Cutting a C₂₀H₁₆ hydrocarbon with three hexagons into fragments: lower bounds in the Hubbard model

The molecule is C₂₀H₁₆, with the SMILES C=Cc1c(C=Cc2ccccc2)ccc2ccccc12. Its 20 carbons, numbered in that order, have one π orbital each, and the 22 bonds are 1–2–…–12, 13–14–…–20, 3–20, 4–13, 7–12 and 15–20. The Hamiltonian is H = −Σ tᵢⱼhᵢⱼ + U Σ nᵢ↑nᵢ↓, where hᵢⱼ = Σσ (c†ᵢσ cⱼσ + h.c.) hops along a bond. The hopping tᵢⱼ is 1.1 on 1–2 and 5–6, 0.9 on 2–3, 4–5 and 6–7, and 1 on the other bonds, with U = 6.

We bound E₀, the lowest energy of this finite lattice model with 20 π electrons, using interacting pieces of at most six atoms.

Bounds are rounded outwards (lower ones down, upper ones up, after a tiny safety margin that can shift even round values). Gaps and percentages come from the printed numbers.

From above, the best determinant found, which breaks spin symmetry with |n↑ − n↓| up to 0.93, gives −7.039 and a matrix-product state of bond dimension 300 gives E₀ ≤ −9.207, with a hopping energy of −17.1. For a lower bound, put xᵢ = nᵢ − 1 and qᵢ = xᵢ²/2. Since Σxᵢ = 0, the on-site terms equal 6Σqᵢ. If H is cut into pieces, E₀ is at least the sum of their lowest eigenvalues, each taken over all electron numbers N and spins S (Anderson's bound).

Start with the bonds. Each term is shared equally among those of the 22 pieces that contain it. Like pieces share a row.

piece | how many | N, S | energy ≥
−1.1h₁₂ + 6q₁ + 3q₂ | 1 | 2, 0 | −0.8969
−0.9h₂₃ + 3q₂ + 2q₃ | 3 | 2, 0 | −0.9415
−h₃₄ + 2(q₃ + q₄) | 3 | 2, 0 | −1.2361
−h₄,₁₃ + 2q₄ + 3q₁₃ | 6 | 2, 0 | −1.1085
−1.1h₅₆ + 3(q₅ + q₆) | 1 | 2, 0 | −1.1628
−h₈₉ + 3(q₈ + q₉) | 8 | 2, 0 | −1.0001

So E₀ ≥ −0.8969 − 3×0.9415 − 3×1.2361 − 6×1.1085 − 1.1628 − 8×1.0001 = −23.2443. The pieces' ground states disagree: ⟨q₂⟩ is 0.071 in {1, 2} but 0.107 in {2, 3} (the symmetry-averaged trial state has 0.061). Moving a little of a term to the piece where it contributes the higher energy raises the sum.

The next table tunes the shares, then adds a free-electron piece that spans the whole graph (its minimum is −Σ|one-electron levels|), and then lets overlapping pieces trade terms Sᵢ·Sⱼ, xᵢxⱼ and longer hops that cancel in the sum. A piece that lies inside a larger one is dropped. A linking piece is a bond that those rings miss, with its neighbours if that makes at most six.

pieces | how many | atoms in each | equal | tuned | free piece | trades | gap/hopping energy | seconds
bonds | 22 | 2 | −23.25 | −23.09 | −19.73 | −19.73 | 62% | 3.4
stars (an atom and its neighbours) | 19 | 3–4 | −13.70 | −11.38 | −11.38 | −11.27 | 12% | 4.4
connected triples | 29 | 3 | −14.97 | −12.75 | −12.75 | −12.72 | 21% | 6.2
hexagons with linking pieces | 7 | 4–6 | −11.52 | −10.56 | −10.56 | −10.45 | 7.3% | 17
connected sets of four | 44 | 4 | −14.58 | −10.90 | −10.90 | −10.60 | 8.1% | 41
bonds with all their neighbours | 21 | 4–6 | −13.29 | −10.55 | −10.55 | −10.30 | 6.4% | 43

For the bonds with all their neighbours, the three steps remove 67%, 0% and 6% of the equal shares' gap.

Here is a whole certificate on the hexagons with linking pieces, with the shares from the column “tuned” rounded. One piece is left with no terms. A piece's slack is its mean in the trial state less its bound.

piece | copies | N, S | energy ≥ | slack
−1.1h₁₂ − 0.9(h₂₃ + h₃,₂₀) − 0.5h₃₄ + 6(q₁ + q₂) + 6.1q₃ − 0.1q₄ + 1.6q₂₀ | 1 | 4, 0 or 6, 0 | −1.776 | 0.312
−0.5h₃₄ − 0.9h₄₅ − 0.6(h₄,₁₃ + h₅₆) − 0.1q₃ + 6.1q₄ + 5.4q₅ + 0.7q₆ + 1.1q₁₃ | 1 | 5, 1/2 | −1.226 | 0.196
−0.1h₃,₂₀ − 0.4(h₄,₁₃ + h₁₅,₂₀) − (h₁₃,₁₄ + h₁₄,₁₅) + 4.9q₁₃ + 6q₁₄ + 3q₁₅ + 1.3q₂₀ | 1 | 6, 0 | −1.464 | 0.251
−0.5(h₅₆ + h₇₈ + h₇,₁₂) − 0.9h₆₇ + 0.6q₅ + 5.3q₆ + 6.2q₇ + 0.5(q₈ + q₁₂) | 1 | 5, 1/2 | −1.030 | 0.170
−0.5(h₇₈ + h₇,₁₂) − (h₈₉ + h₉,₁₀ + h₁₀,₁₁ + h₁₁,₁₂) − 0.2q₇ + 5.5(q₈ + q₁₂) + 6(q₉ + q₁₀ + q₁₁) | 1 | 6, 0 | −2.317 | 0.053
−(h₁₅,₁₆ + h₁₆,₁₇ + h₁₇,₁₈ + h₁₈,₁₉ + h₁₉,₂₀) − 0.6h₁₅,₂₀ + 3q₁₅ + 6(q₁₆ + q₁₇ + q₁₈ + q₁₉) + 3.1q₂₀ | 1 | 6, 0 | −2.781 | 0.403

So E₀ ≥ −1.776 − 1.226 − 1.464 − 1.030 − 2.317 − 2.781 = −10.594. The slacks add up to 1.385, which is this certificate's gap up to rounding, and 29% of that lies in the piece on {15, 16, 17, 18, 19, 20}. The best entry in the table of all the cuts gives −10.30 ≤ E₀ ≤ −9.207.